Ground-state phase diagram of the hard-core lattice gas on the strained honeycomb lattice

The infinite strained honeycomb lattice has sites (0,0), (0,2), repeated with periods (1,3) and (−1,3), with metric R² = 4x² + y². Each site has an occupation n = 0 or 1, and H = Σ V nᵢnⱼ − Σ μ nᵢ, counting each pair once, with couplings labelled by symmetry class. No two particles may form a pair of class 1, 2 or 3.

class | R² | example | pairs per site
1 | 4 | (0,0) to (0,2) | 1/2
2 | 5 | (1,−1) to (0,0) | 1
3 | 13 | (0,0) to (1,3) | 2
4 | 16 | (0,0) to (2,0) | 1
4′ | 16 | (0,−4) to (0,0) | 1/2
5 | 20 | (0,0) to (2,2) | 1

Bound the ground-state energy per site, E₀, for all real V₄, V₄′, V₅ and μ.

With spatial averages θ = ⟨n⟩ and P = ⟨nᵢnⱼ⟩, the energy per site is E = −μθ + V₄P₄ + (1/2)V₄′P₄′ + V₅P₅. An inequality that holds in every state of a small cluster can be averaged over all the cluster's symmetry images. That makes it a linear constraint on these moments in any configuration, periodic or not. Below, a, b, c, … are the values on a cluster's sites, in order, and brackets give the classes of their pairs.

On the pair a (0,−4), b (0,0) [in class 4′], L₁ = ⟨a(1−b)⟩ = θ − P₄′ ≥ 0.
On the right triangle a (0,0), b (2,0), c (0,2) [ac excluded; ab in class 4; bc in 5], the integer N = a−b+c has ⟨N⟩ = θ and ⟨N²⟩ = 3θ − 2P₄ − 2P₅, so N(N−1) ≥ 0 gives L₂ = θ − P₄ − P₅ ≥ 0.
On a (−1,−1), b (1,−1), c (0,0), d (0,2) [ac, ad, bc, bd, cd excluded; ab in 4], N = a+b+c+d has ⟨N⟩ = 4θ and ⟨N²⟩ = 4θ + 2P₄, so (N−1)(N−2) ≥ 0 gives L₃ = 1 − 4θ + P₄ ≥ 0.
On a (1,−1), b (0,0), c (2,0), d (0,2), e (2,2), f (1,3) [ab, ac, ad, ae, bd, bf, ce, cf, df, ef excluded; bc, de in 4; af in 4′; be, cd in 5], N = a+b+c+d+e+f has ⟨N⟩ = 6θ and ⟨N²⟩ = 6θ + 4P₄ + 2P₄′ + 4P₅, so (N−1)(N−2) ≥ 0 gives L₄ = 1 − 6θ + 2P₄ + P₄′ + 2P₅ ≥ 0.

These, with the obvious P₄ ≥ 0, P₄′ ≥ 0 and P₅ ≥ 0, enclose a polytope with 8 vertices. As E is linear, its least value at a vertex bounds E₀ from below.

vertex | k with Lₖ = 0 | θ | P₄ | P₄′ | P₅ | E
I | 1, 2 | 0 | 0 | 0 | 0 | 0
II | 2, 4 | 1/4 | 1/4 | 0 | 0 | (V₄ − μ)/4
III | 1, 2, 3, 4 | 1/3 | 1/3 | 1/3 | 0 | (2V₄ + V₄′ − 2μ)/6
IV | 4 | 1/6 | 0 | 0 | 0 | −μ/6
V | 1, 2, 3 | 1/4 | 0 | 1/4 | 1/4 | (V₄′ + 2V₅ − 2μ)/8
VI | 1, 3, 4 | 1/4 | 0 | 1/4 | 1/8 | (V₄′ + V₅ − 2μ)/8
VII | 2, 3, 4 | 1/4 | 0 | 0 | 1/4 | (V₅ − μ)/4
VIII | 1, 4 | 1/5 | 0 | 1/5 | 0 | (V₄′ − 2μ)/10

Periodic structures realize these:
I: the empty lattice.
II: particles only where y ≡ 2 mod 6 (4-site cell).
III: particles only where y ≡ 0, 5 mod 9 (6-site cell).
IV: particles only at (0,0), with periods (0,6), (3,3) (6-site cell).
V: particles only at (0,0), (2,2), with periods (2,6), (−2,6) (8-site cell).
VI: particles only where 3x + 5y ≡ 0, 4 mod 24 (8-site cell).
VII: particles only where 3x + 2y ≡ 0, 10 mod 12 (8-site cell).
VIII: particles only where 3x − 2y ≡ 0, 8 mod 15 (10-site cell).

As all 8 are realized, the bound is always exact. A realized vertex is a ground state wherever no adjacent vertex (in brackets) is lower, for example:
VI: 8V₄ + V₄′ ≥ 3V₅ + 2μ (III), V₅ ≥ 0 (V), V₅ ≥ V₄′ (VII), 2μ ≥ V₄′ + 5V₅ (VIII).
VII: μ ≥ V₅ (I), V₄ ≥ V₅ (II), 4V₄ + 2V₄′ ≥ 3V₅ + μ (III), μ ≥ 3V₅ (IV), V₄′ ≥ 0 (V), V₄′ ≥ V₅ (VI).
VIII: 2μ ≥ V₄′ (I), 5V₄ + V₄′ ≥ 2μ (III), μ ≥ 3V₄′ (IV), V₄′ + 5V₅ ≥ 2μ (VI).

The last table starts from the box in which each moment has its own range, and admits the Lₖ by cluster size. It counts the region's vertices and those that a structure realizes. The searches whose results were kept took 0.01 s, with candidate clusters and inequalities already listed.

inequalities | vertices | realized | relative volume
none | 16 | 1 | 2190
up to 2 sites | 12 | 1 | 1100
up to 3 sites | 7 | 1 | 274
up to 4 sites | 7 | 4 | 1.59
up to 6 sites | 8 | 8 | 1.00